Closed-form bounds for a benzenoid C₂₆H₁₆ hydrocarbon of six rings in the Hubbard model

The molecule is C₂₆H₁₆, with the SMILES c1ccc2cc3cc4c(ccc5ccc6ccccc6c54)cc3cc2c1. Its 26 carbons, numbered in that order, have one π orbital each, and the 31 bonds are 1–2–…–21, 22–23–24–25–26, 1–26, 4–25, 6–23, 8–21, 9–22, 12–21 and 15–20. The Hamiltonian is H = −t Σ hᵢⱼ + U Σ nᵢ↑nᵢ↓, where hᵢⱼ = Σσ (c†ᵢσ cⱼσ + h.c.) hops along a bond. Here t = 1 and U = 12, so energies are in units of t.

We bracket E₀, the lowest energy of this finite lattice model with 26 π electrons, from the bond graph and its spectrum. Working figures are rounded, while bounds come from interval arithmetic.

Bounds are rounded outwards (lower ones down, upper ones up), and working figures to the nearest. Gaps and percentages come from the printed bounds.

The graph is bipartite, with the 13 atoms 1, 3, 5, 7, 9, 11, 13, 15, 17, 19, 21, 23 and 25 on one sublattice and 13 on the other, so by Lieb's theorem the ground state has spin 0. Its adjacency matrix A has no zero eigenvalues, and the eigenvalues are ±x, where y = x² solves y¹³ − 31y¹² + 419y¹¹ − … − 196 = 0. So x = 2.544904, 2.365179, 2.099888, 1.830213, 1.551053, 1.492160, 1.305018, 1.272848, 1.078360, 1, 0.731999, 0.649352 and 0.307118. Dropping the repulsion gives E₀ ≥ −2Σx ≥ −36.457.

At half filling the repulsion equals 6Σ(nᵢ − 1)². Give each atom all of its repulsion and half of each hop. Its d neighbours act as one orbital with hopping √d/2, so that star's lowest energy is 3 − √(9 + d). With 16 of degree 2 and 10 of degree 3, E₀ ≥ −16×0.3167 − 10×0.4642 = −9.7092.

Langer and Mattis's bound splits H − 78 by spin, into two copies of Tσ + 3Σsᵢ(nᵢσ − ½), where Tσ is one spin's hopping and sᵢ = 2nᵢ,−σ − 1 = ±1 is conserved. With s the diagonal matrix of those signs, each is at least −½tr√(A² + 9 − 3(As + sA)). Changing sign on one sublattice reverses only the last term, so by concavity it can be dropped:
E₀ ≥ 78 − tr√(A² + 9) ≈ 78 − 2(3.9340 + 3.8202 + 3.6619 + 3.5142 + 3.3772 + 3.3506 + 3.2716 + 3.2589 + 3.1879 + 3.1623 + 3.0880 + 3.0695 + 3.0157) = −9.4240, and the certified bound is E₀ ≥ −9.424.

For upper bounds, let the two spins fill the negative levels of −A with opposite staggered potentials ±Δ. At Δ = 5.8, with ω = √(x² + Δ²), each eigenvalue ±x contributes −x²/ω to the hopping energy and Δ/ω to the total staggered moment.

x | eigenvalues | ω | x²/ω | Δ/ω
2.544904 | 2 | 6.333762 | 1.022542 | 0.915727
2.365179 | 2 | 6.263711 | 0.893092 | 0.925969
2.099888 | 2 | 6.168430 | 0.714854 | 0.940272
1.830213 | 2 | 6.081914 | 0.550761 | 0.953647
1.551053 | 2 | 6.003813 | 0.400706 | 0.966053
1.492160 | 2 | 5.988868 | 0.371780 | 0.968463
1.305018 | 2 | 5.945004 | 0.286471 | 0.975609
1.272848 | 2 | 5.938025 | 0.272842 | 0.976756
1.078360 | 2 | 5.899395 | 0.197115 | 0.983152
1.000000 | 2 | 5.885576 | 0.169907 | 0.985460
0.731999 | 2 | 5.846009 | 0.091656 | 0.992130
0.649352 | 2 | 5.836237 | 0.072248 | 0.993791
0.307118 | 2 | 5.808125 | 0.016240 | 0.998601

The hopping energy is −10.120428, and the moment per atom is m = 0.9673562. Each atom's double occupancy is (1 − mᵢ²)/4, and uneven moments only lower the total, so this spin-density wave's repulsion is at most 78(1 − m²) ≈ 5.009315, and E₀ ≤ −5.111. A self-consistent unrestricted determinant reaches −5.114.

A product of singlets puts the six-electron ground state on the hexagons {1, 2, 3, 4, 25, 26}, {6, 7, 8, 9, 22, 23} and {12, 13, 14, 15, 20, 21} (at most −1.3998 each) and the two-electron one on 10–11, 16–17 and 18–19 (6 − √40 = −0.3246 each), and leaves one electron on each of atoms 5 and 24. The other 10 bonds average to zero, so E₀ ≤ −5.173.

With the product of singlets, −9.424 ≤ E₀ ≤ −5.173, a gap of 82% of that state's binding energy from separate atoms. Redoing the closed-form constructions at other U, with Δ retuned (to 0, the free determinant, for U ≤ 2), gives:

U | E₀ ≥ | ≤ spin-density wave | ≤ product of singlets | gap to the best of these
0.5 | −33.404 | −33.206 | −27.122 | 0.60%
1 | −30.721 | −29.956 | −24.487 | 2.6%
2 | −26.270 | −23.456 | −19.936 | 12%
4 | −19.962 | −14.208 | −13.491 | 40%
8 | −12.989 | −7.567 | −7.560 | 72%
16 | −7.331 | −3.851 | −3.919 | 87%